One electron in H₄³⁺, with neighbouring nuclei 0.5 bohr apart

Nuclei of charges 1, 1, 1 and 1 are fixed in that order on a line, 0.5 bohr apart. In atomic units and in the continuum, an electron has h = −∇²/2 − Σ Zₖ/rₖ. Bound its lowest level E.

Final and intermediate bounds are rounded outwards (lower ones down, upper ones up), with their coefficients and those of P rounded in the safe direction. Gaps come from the printed bounds.

1. The united atom. With kinetic shares 1/4, 1/4, 1/4, 1/4, h is an average of atoms of charge 4, so E ≥ −4²/2 = −8.

2. One function on each nucleus. With K = (κ² − ∇²)/2, each 1/rₖ is K/κ on e^(−κrₖ) and at most K/(2κ) on its K-orthogonal complement (Coulomb Sturmians). In K's inner product their normalized overlap is S = (1 + κd)e^(−κd) at distance d. So h's nth level is at least −κ²/2 if Σ Zₖ + λₙ ≤ 2κ, where λₙ is the nth largest eigenvalue of SₖₗZₗ.
At κ = 3.05, S is at most 0.5495 (d = 0.5), 0.1919 (d = 1) and 0.0575 (d = 1.5), and λ₁ is at most the largest row sum with the weights 0.72, 1, 1, 0.72:
nuclei 1 and 4: 1 + (0.5495 + 0.1919 + 0.72·0.0575)/0.72 ≤ 2.088
nuclei 2 and 3: 1 + 1.72·0.5495 + 0.72·0.1919 ≤ 2.084
As 4 + 2.088 ≤ 2·3.05, E ≥ −3.05²/2 ≥ −4.652.

3. Sharing between pairs of nuclei. Take a charge 1 from each end of 1–3, 2–4, and share the kinetic energy in proportion to charge. That makes h an average of diatomics h′ with charges 2 and 2. Let R be a diatomic's length, and r₁ and r₂ the distances to its ends. Put ξ = (r₁ + r₂)/R, η = (r₂ − r₁)/R, x = η² and ψ = (ξ + c)^σ·e^(−pξ)P(x), with σ = 4R/(2p) − 1. Then h′ψ/ψ + 2p²/R² = (GP/P − f)/(2r₁r₂), where y = 1/(ξ + c),
f = σ[2pc + σ + 1 − 2(p(c² − 1) + cσ)y + (σ − 1)(c² − 1)y²] and GP = (1 − x)(p²P − 2P′ − 4xP″) + 4xP′.
By Barta's inequality, P > 0 and GP ≥ P·max f prove that h′ is at least −2p²/R². P comes from the power series, and a polynomial is nonnegative on [0, 1] if its coefficients' running sums are.
R = 1, p = 1.49: σ = 4/2.98 − 1 ≈ 0.34228, and c = 0.9 gives f ≤ 1.378 − 0.017y + 0.043y² ≤ 1.381 for 0 < y ≤ 1/1.9. P = 1 + 0.41x + 0.05x² has GP − 1.381P = 0.0191 − 0.016069x + 0.131714x² − 0.111005x³, with running sums 0.0191, 0.003031, 0.134745, 0.02374. So h′ ≥ −2·1.49²/1² ≥ −4.441.
Hence E ≥ −4.441.

4. A trial state. Put (1 + s)e^(−s) at the centre of charge, with s = 3r. Its kinetic energy is (3/14)·3², and its potential is 3·v(s), with v = 1/s − (1/s + 19/14 + 5s/7 + s²/7)e^(−2s).
Charge 2 at distance 0.25: s = 0.75 and v ≥ 0.59554.
Charge 2 at distance 0.75: s = 2.25 and v ≥ 0.39854.
So E ≤ (3/14)·3² − 3·(2·0.59554 + 2·0.39854) ≤ −4.035.

Result: −4.441 ≤ E ≤ −4.035. Relative to the trial state's total binding, 4.035, the gaps are 98.3% (united atom), 15.3% (Sturmians) and 10.1% (pairs of nuclei). A Gaussian basis gives −4.183 (uncertified), 0.258 above the lower bound and 0.148 below the upper. The nuclei repel by 3/0.5 + 2 + 1/1.5 ≥ 8.666, so the total is at least 4.225, above the −1/2 of separated nuclei.

Second case. Nuclei of charges 1, 1, 1 and 1 are fixed in that order on a line, 0.8 bohr apart.

1. The united atom. As in the last case.

2. One function on each nucleus.
At κ = 2.81, S is at most 0.3431 (d = 0.8), 0.0613 (d = 1.6) and 0.0092 (d = 2.4), and λ₁ is at most the largest row sum with the weights 0.67, 1, 1, 0.67:
nuclei 1 and 4: 1 + (0.3431 + 0.0613 + 0.67·0.0092)/0.67 ≤ 1.613
nuclei 2 and 3: 1 + 1.67·0.3431 + 0.67·0.0613 ≤ 1.615
As 4 + 1.615 ≤ 2·2.81, E ≥ −2.81²/2 ≥ −3.949.

3. Sharing between pairs of nuclei. Take a charge 1 from each end of 1–3, 2–4, and share the kinetic energy in proportion to charge. That makes h an average of diatomics h′ with charges 2 and 2.
R = 1.6, p = 2.14: σ = 6.4/4.28 − 1 ≈ 0.49533, and c = 0.9 gives f ≤ 2.649 − 0.038y + 0.048y² ≤ 2.649 for 0 < y ≤ 1/1.9. P = 1 + 0.965x + 0.256x² has GP − 2.649P = 0.0006 + 0.001429x + 1.1949196x² − 1.1723776x³, with running sums 0.0006, 0.002029, 1.1969486, 0.024571. So h′ ≥ −2·2.14²/1.6² ≥ −3.578.
Hence E ≥ −3.578.

4. A trial state. Put (1 + s)e^(−s) at the centre of charge, with s = 2.4r. Its kinetic energy is (3/14)·2.4², and its potential is 2.4·v(s), with v = 1/s − (1/s + 19/14 + 5s/7 + s²/7)e^(−2s).
Charge 2 at distance 0.4: s = 0.96 and v ≥ 0.57015.
Charge 2 at distance 1.2: s = 2.88 and v ≥ 0.33163.
So E ≤ (3/14)·2.4² − 2.4·(2·0.57015 + 2·0.33163) ≤ −3.094.

Result: −3.578 ≤ E ≤ −3.094. Relative to the trial state's total binding, 3.094, the gaps are 159% (united atom), 27.6% (Sturmians) and 15.6% (pairs of nuclei). A Gaussian basis gives −3.252 (uncertified). The nuclei repel by 3/0.8 + 2/1.6 + 1/2.4 ≥ 5.416, so the total is at least 1.838, above the −1/2 of separated nuclei.

Third case. Nuclei of charges 1, 1, 1 and 1 are fixed in that order on a line, 1.2 bohr apart.

1. The united atom. As in the last case.

2. One function on each nucleus.
At κ = 2.65, S is at most 0.1739 (d = 1.2), 0.0128 (d = 2.4) and 0.0008 (d = 3.6), and λ₁ is at most the largest row sum with the weights 0.64, 1, 1, 0.64:
nuclei 1 and 4: 1 + (0.1739 + 0.0128 + 0.64·0.0008)/0.64 ≤ 1.293
nuclei 2 and 3: 1 + 1.64·0.1739 + 0.64·0.0128 ≤ 1.294
As 4 + 1.294 ≤ 2·2.65, E ≥ −2.65²/2 ≥ −3.512.

3. Sharing between pairs of nuclei. Take a charge 1 from each end of 1–3, 2–4, and share the kinetic energy in proportion to charge. That makes h an average of diatomics h′ with charges 2 and 2.
R = 2.4, p = 2.93: σ = 9.6/5.86 − 1 ≈ 0.63823, and c = 0.9 gives f ≤ 4.412 − 0.022y + 0.044y² ≤ 4.413 for 0 < y ≤ 1/1.9. P = 1 + 2.08x + 1.04x² + 0.24x³ has GP − 4.413P = 0.0119 + 0.092652x + 0.082184x² + 2.15296x³ − 2.060376x⁴, with running sums 0.0119, 0.104552, 0.186736, 2.339696, 0.27932. So h′ ≥ −2·2.93²/2.4² ≥ −2.981.
Hence E ≥ −2.981.

4. A trial state. Put (3 + 3s + s²)e^(−s) at the centre of charge, with s = 2.4r. Its kinetic energy is (3/22)·2.4², and its potential is 2.4·v(s), with v = 1/s − (1/s + 148/99 + 98s/99 + 4s²/11 + 2s³/27 + 2s⁴/297)e^(−2s).
Charge 2 at distance 0.6: s = 1.44 and v ≥ 0.43515.
Charge 2 at distance 1.8: s = 4.32 and v ≥ 0.22774.
So E ≤ (3/22)·2.4² − 2.4·(2·0.43515 + 2·0.22774) ≤ −2.396.

Result: −2.981 ≤ E ≤ −2.396. Relative to the trial state's total binding, 2.396, the gaps are 234% (united atom), 46.6% (Sturmians) and 24.4% (pairs of nuclei). A Gaussian basis gives −2.549 (uncertified). The nuclei repel by 3/1.2 + 2/2.4 + 1/3.6 ≥ 3.611, so the total is at least 0.63, above the −1/2 of separated nuclei.